Bounds on the magnetization curve of the mixed-spin (1/2, 1) Heisenberg antiferromagnet on a bond-depleted square lattice, J = (1, 1, 1, 1)

Spins 1/2 (A and B sites) and 1 (C sites) sit on an infinite square lattice with 1/6 of its bonds removed. Its 2D cell has six sites (A1, A2, B1, B2, C1, C2), and B2(1,0) is B2 shifted by (1,0) cells. Each cell's ten bonds form four symmetry classes:
class 1, J₁ = 1: B1–B2, B1–B2(1,0) (making chains)
class 2, J₂ = 1: A1–C2, A1–C2(1,0), A2–C1, A2–C1(−1,0) (making chains)
class 3, J₃ = 1: A1–C1, A2–C2 (making dimers)
class 4, J₄ = 1: A1–B1, A2–B2(0,−1) (making dimers)
H = Σ J Sᵢ·Sⱼ − h Σ Sᶻᵢ counts each bond once, with ħ = 1. Bound the ground-state energy per site e at every h ≥ 0, and the field h* at which all spins become polarized.

Decimal bounds and ranges are rounded outwards (lower ends down, upper ends up). Gaps and the trial energy's size come from the rounded bounds.

Let c₁, c₂, c₃, c₄ be the mean of ⟨S·S⟩ over each class, and m that of ⟨Sᶻ⟩, which by site letter is m = (1/3)m(A) + (1/3)m(B) + (1/3)m(C). Then e = (1/3)c₁ + (2/3)c₂ + (1/3)c₃ + (1/3)c₄ − hm. A piece with total spin T has Tᶻ ≤ T, so any rising line under its levels, plotted against T, is an operator inequality in Tᶻ. Averaged over the piece's symmetry copies, it holds for these means in any state. S₁, S₂, … are a piece's spins as listed, and a sum of spins shares its letter with its quantum number.

The bond B1–B2 has levels −3/4, 1/4 at T = 0, 1, so c₁ ≥ max[−3/4, 2m(B) − 3/4].
The bond A1–C2 has levels −1, 1/2 at T = 1/2, 3/2, so c₂ ≥ max[−1, (3/2)m(A) + (3/2)m(C) − 7/4].
The bond A1–C1 likewise gives c₃ ≥ max[−1, (3/2)m(A) + (3/2)m(C) − 7/4].
The bond A1–B1 likewise gives c₄ ≥ max[−3/4, m(A) + m(B) − 3/4].
(a) On the four-arm star {A1, B1, C1, C2, C2(1,0)}, K = S₂+S₃+S₄+S₅ and T = S₁+K give S₁·K = (1/2)T(T+1) − (1/2)K(K+1) − 3/8. Its lowest level for each T is −3/4, −5/4, −7/4, −9/4, 7/4 at T = 0, 1, 2, 3, 4, and Tᶻ averages to m(A) + m(B) + 3m(C). So
  2c₂ + c₃ + c₄ ≥ max[−9/4, 4m(A) + 4m(B) + 12m(C) − 57/4].
(b) On the two-arm star {A1, B1, C1}, K = S₂+S₃ and T = S₁+K give S₁·K = (1/2)T(T+1) − (1/2)K(K+1) − 3/8. Its lowest level for each T is −3/4, −5/4, 3/4 at T = 0, 1, 2, and Tᶻ averages to m(A) + m(B) + m(C). So
  c₃ + c₄ ≥ max[−5/4, 2m(A) + 2m(B) + 2m(C) − 13/4].
(c) On the three-arm star {B1, A1, B2, B2(1,0)}, K = S₂+S₃+S₄ and T = S₁+K give S₁·K = (1/2)T(T+1) − (1/2)K(K+1) − 3/8. Its lowest level for each T is −3/4, −5/4, 3/4 at T = 0, 1, 2, and Tᶻ averages to m(A) + 3m(B). So
  2c₁ + c₄ ≥ max[−5/4, 2m(A) + 6m(B) − 13/4].

Minimizing e under these, with c₁ ≤ 1/4, c₂ ≤ 1/2, c₃ ≤ 1/2, c₄ ≤ 1/4, |m(A)| ≤ 1/2, |m(B)| ≤ 1/2 and |m(C)| ≤ 1, gives a broken line:
h | optimal c₁, c₂, c₃, c₄ | optimal m(A), m(B), m(C) | e ≥
0 to 18/17 | −3/4, −5/6, −5/6, 1/4 | −7/18, 0, 1 | −1 − (11/54)h
18/17 to 10/3 | −35/116, −31/58, −31/58, −75/116 | −5/29, 13/58, 57/58 | −74/87 − (10/29)h
10/3 to 5 | 1/4, −7/10, −2/5, −9/20 | −1/5, 1/2, 9/10 | −2/3 − (2/5)h
above 5 | 1/4, 1/2, 1/2, 1/4 | 1/2, 1/2, 1 | 2/3 − (2/3)h
As e is concave in h, and its slope is at least −2/3, only the corners need proof, each by a positive combination of the inequalities:
  h = 0: e = (1/3)c₁ + (1/3)(2c₂ + c₃ + c₄) ≥ −1/4 − 3/4 = −1
  h = 18/17: e = (3/17)(c₁ − 2m(B)) + (4/51)(2c₂ − 3m(A) − 3m(C)) + (2/51)(2c₃ − 3m(A) − 3m(C)) + (13/51)(2c₂ + c₃ + c₄) + (4/51)(2c₁ + c₄) ≥ −9/68 − 14/51 − 7/51 − 39/68 − 5/51 = −62/51
  h = 10/3: e = (1/3)(c₁ − 2m(B)) + (2/9)(2c₂ − 3m(A) − 3m(C)) + (1/9)(2c₂ + c₃ + c₄) + (2/9)(c₃ + c₄ − 2m(A) − 2m(B) − 2m(C)) ≥ −1/4 − 7/9 − 1/4 − 13/18 = −2
  h = 5: e = (1/3)(−m(B)) + (1/3)(c₁ − 2m(B)) + (1/3)(2c₂ − 3m(A) − 3m(C)) + (1/3)(c₃ + c₄ − 2m(A) − 2m(B) − 2m(C)) ≥ −1/6 − 1/4 − 7/6 − 13/12 = −8/3

Trial states give upper bounds. In the cone state the spins have azimuth 0° at A1, 0° at A2, 180° at B1, 0° at B2, 180° at C1, 180° at C2, advancing by 0° and 180° per cell along the axes, and one polar angle θ. So e ≤ −(2/3) sin²θ + (2/3) cos²θ − (2/3)h cos θ, which is least at cos θ = (1/4)h, up to 1.
State 1 has A1 and A2 down and the rest up: c₁ = 1/4, c₂ = −1/2, c₃ = −1/2, c₄ = −1/4 and m = 1/3, so e ≤ −1/2 − (1/3)h.
State 2 has all spins up: c₁ = 1/4, c₂ = 1/2, c₃ = 1/2, c₄ = 1/4 and m = 2/3, so e ≤ 2/3 − (2/3)h.

The pieces are added one at a time below. Gaps are relative to 0.666, the size of the trial energy at h = 0. The last column is what the inequalities allow once e is at most the trial energy, before that is rounded.
h | e ≥ from bonds | with (a) | with (b) | with (c) | e ≤ | gap | m over its saturated value
0 | −1.500 | −1.000 | −1.000 | −1.000 | −0.666 (cone) | 50% | ≤ 0.60
1 | −1.667 | −1.278 | −1.278 | −1.204 | −0.833 (state 1) | 56% | ≤ 0.69
2 | −1.834 | −1.556 | −1.556 | −1.541 | −1.166 (state 1) | 56% | 0.12 to 0.75
3 | −2.167 | −1.917 | −1.889 | −1.886 | −1.500 (state 1) | 58% | 0.25 to 0.88
4 | −2.500 | −2.334 | −2.267 | −2.267 | −2.000 (state 2) | 40% | 0.40 to 1.00

Above h = 5 the lower bound equals the polarized state's energy, so h* ≤ 5. The cone is lower than that state up to h = 4. Small tilts εu, with u = 9, 9, −2, 2, −4, −4 on A1, A2, B1, B2, C1, C2 and reversed with each step along the second axis, do better. As Σ(uᵢ − uⱼ)² is 32, 676, 338 and 242 by class, they change a cell's energy by ε²/2 times hΣSᵢuᵢ² − ΣJSᵢSⱼ(uᵢ − uⱼ)² = 117h − 1151/2, which is negative for h < 1151/234. So 4.918 ≤ h* ≤ 5.000.